Carrying a T2′ certificate to a new geometry: NiF₃ with its Ni–F2, Ni–F3 and Ni–F4 bonds stretched to 2.40 Å (doublet), in the valence orbitals of 6-31G

NiF₃, trigonal planar at the metal, with its Ni–F2, Ni–F3 and Ni–F4 bonds stretched from 1.75 to 2.40 Å. Its nuclei are fixed at these points, in Å:
Ni 0 0 0
F2 0 0 2.4
F3 2.078 0 −1.2
F4 −2.078 0 −1.2
We keep 31 electrons in 18 localized ROHF/6-31G valence orbitals of the doublet, freeze 24 core electrons and leave out everything beyond the span of the intrinsic atomic orbitals (built on a minimal ANO-RCC basis, with no 4p shell on Ni). Filled in Hartree–Fock: 1 = dxz(Ni), 2 = dyz(Ni), 3 = dx²−y²(Ni), 4 = σ(Ni–F2), 5 = σ(Ni–F3), 6 = σ(Ni–F4), 7 = s(F2), 8 = py(F2), 9 = px(F2), 10 = s(F3), 11 = py(F3), 12 = p(F3), 13 = s(F4), 14 = py(F4), 15 = p(F4). Half filled: 16 = dxy(Ni). Empty: 17 = s(Ni), 18 = σ*(Ni–F2).

At each geometry H is the Hamiltonian in its own such orbitals, defined by its integrals rounded to doubles, and E₀ is its lowest doublet energy, in this finite basis and not the continuum. Energies are in millihartree, measured from −1804.77882 hartree. Hartree–Fock means the solution that our iterations reach, which need not be the lowest. Bounds are proved, rounding errors included, and other numbers are only computed. The bounds are rounded outwards, and the windows between them come from the printed numbers. A solve can stop short of its optimum, usually by under 0.1 millihartree, so two solves of the same program can differ slightly.

A lower bound L comes from a semidefinite program that writes H − L as a sum of squares, plus terms that vanish at this electron number and spin. The P, Q and G conditions supply the squares O†O in which O is a sum of terms a_p a_q (P), of terms a†_p a†_q (Q), or of terms a†_p a_q and a constant (G). The T2′ condition supplies (C + u)†(C + u) + (C + v)(C + v)†, whose three-body parts cancel. Here C is a sum of cubic terms a†_p a_q a_r, and u and v are sums of single annihilators. We take the state with S_z = S, and use the terms of T2′ that change S_z by ½. The dual program minimizes the energy over one- and two-electron density matrices that give the vanishing terms a zero mean and no allowed square a negative one. No real state need have these relaxed density matrices.

Upper bounds come from selected-CI trial states of up to about 2 million determinants. For each state we try two or more choices of orbitals and starting point, suggested by a rough solve with T2′, and keep the most promising. The number in brackets after each upper bound is the state's second-order perturbation correction, which estimates how far the bound is from the truth, unless the search has missed a lower state. Where a second-order correction has too many terms to sum, we estimate it from a random sample of them. Here Hartree–Fock gives 319.2, and E₀ ≤ 96.9 (0.00). P, Q and G give E₀ ≥ 87.9, a window of 9.0, and adding T2′ gives E₀ ≥ 96.1, a window of 0.8.

We now move the nuclei, and try to reuse that certificate. Its coefficients refer to orbitals, so we first rotate the new Hartree–Fock orbitals, among those of equal occupation, to overlap the old ones as well as they can, comparing their coefficients on symmetrically orthogonalized atomic orbitals. The old relaxed density matrices still satisfy every condition, so their energy with the new H is a ceiling on any of these lower bounds. We try these ways.
- Unchanged: keep the old Q, G and T2′ squares, and charge each pair of electrons the lowest eigenvalue of what is left of H.
- Fixed T2′ squares: multiply their sum by θ, and solve the cheaper program for new P, Q and G squares.
- Repaired: adjust all the old coefficients by least squares until the identity holds. The first 20 steps also penalize the squares' mean at the old density matrices.
- Warm start: take some steps of an iterative solver from the old squares and density matrices, and then make the identity exact, raising the penalty on its error over 120 more steps before a final least-squares repair.
- Cold start: do the same from Hartree–Fock.

Ni–F2, Ni–F3 and Ni–F4 go from 2.40 Å to 2.05 Å, where the nuclei that differ from the full geometry above are at F2 0 0 2.05; F3 1.775 0 −1.025; F4 −1.775 0 −1.025.
The least singular value of the orbitals' overlap is 0.98. Among the largest changes, the spin-averaged Fock matrix has f(5,5) going from −553 to −638, f(4,4) going from −587 to −668 and f(17,17) going from −53 to 14, and the repulsion has (18,18|18,18) going from 545 to 677, (1,1|18,18) going from 691 to 801 and (2,2|18,18) going from 679 to 784.
Hartree–Fock gives 120.1, and the ceiling is 57.3. A new trial state gives E₀ ≤ 11.6 (0.00).
way | E₀ ≥ | window
unchanged | −71100 | about 71000
P, Q and G alone | −7.7 | 19.3
fixed T2′ squares, θ = 0.5 | −27.9 | 39.5
fixed T2′ squares, θ = 0.2 | −13.2 | 24.8
repaired | −58.3 | 69.9
warm start, 20 steps | −1.0 | 12.6
cold start, 20 steps | −109 | about 120
warm start, 60 steps | 1.5 | 10.1
cold start, 60 steps | −49.4 | 61.0
converged | 9.3 | 2.3

Ni–F2, Ni–F3 and Ni–F4 go from 2.40 Å to 2.90 Å.
A fresh solve for comparison doesn't converge, so we give up on this geometry.

Ni–F2, Ni–F3 and Ni–F4 go from 2.40 Å to 1.75 Å, where the nuclei that differ from the full geometry above are at F2 0 0 1.75; F3 1.516 0 −0.875; F4 −1.516 0 −0.875.
The least singular value of the orbitals' overlap is 0.96. Among the largest changes, the spin-averaged Fock matrix has f(5,5) going from −553 to −722, f(4,4) going from −587 to −748 and f(17,17) going from −53 to 103, and the repulsion has (18,18|18,18) going from 545 to 721, (1,1|18,18) going from 691 to 832 and (4,4|4,4) going from 596 to 728.
Hartree–Fock gives 0.0, and the ceiling is 94.9. A new trial state gives E₀ ≤ −60.2 (0.00).
way | E₀ ≥ | window
unchanged | −99400 | about 99000
P, Q and G alone | −78.4 | 18.2
fixed T2′ squares, θ = 0.5 | −132.0 | 71.8
fixed T2′ squares, θ = 0.2 | −94.5 | 34.3
repaired | −168 | about 110
warm start, 20 steps | −81.9 | 21.7
cold start, 20 steps | −144.8 | 84.6
warm start, 60 steps | −76.9 | 16.7
cold start, 60 steps | −93.9 | 33.7
converged | −62.7 | 2.5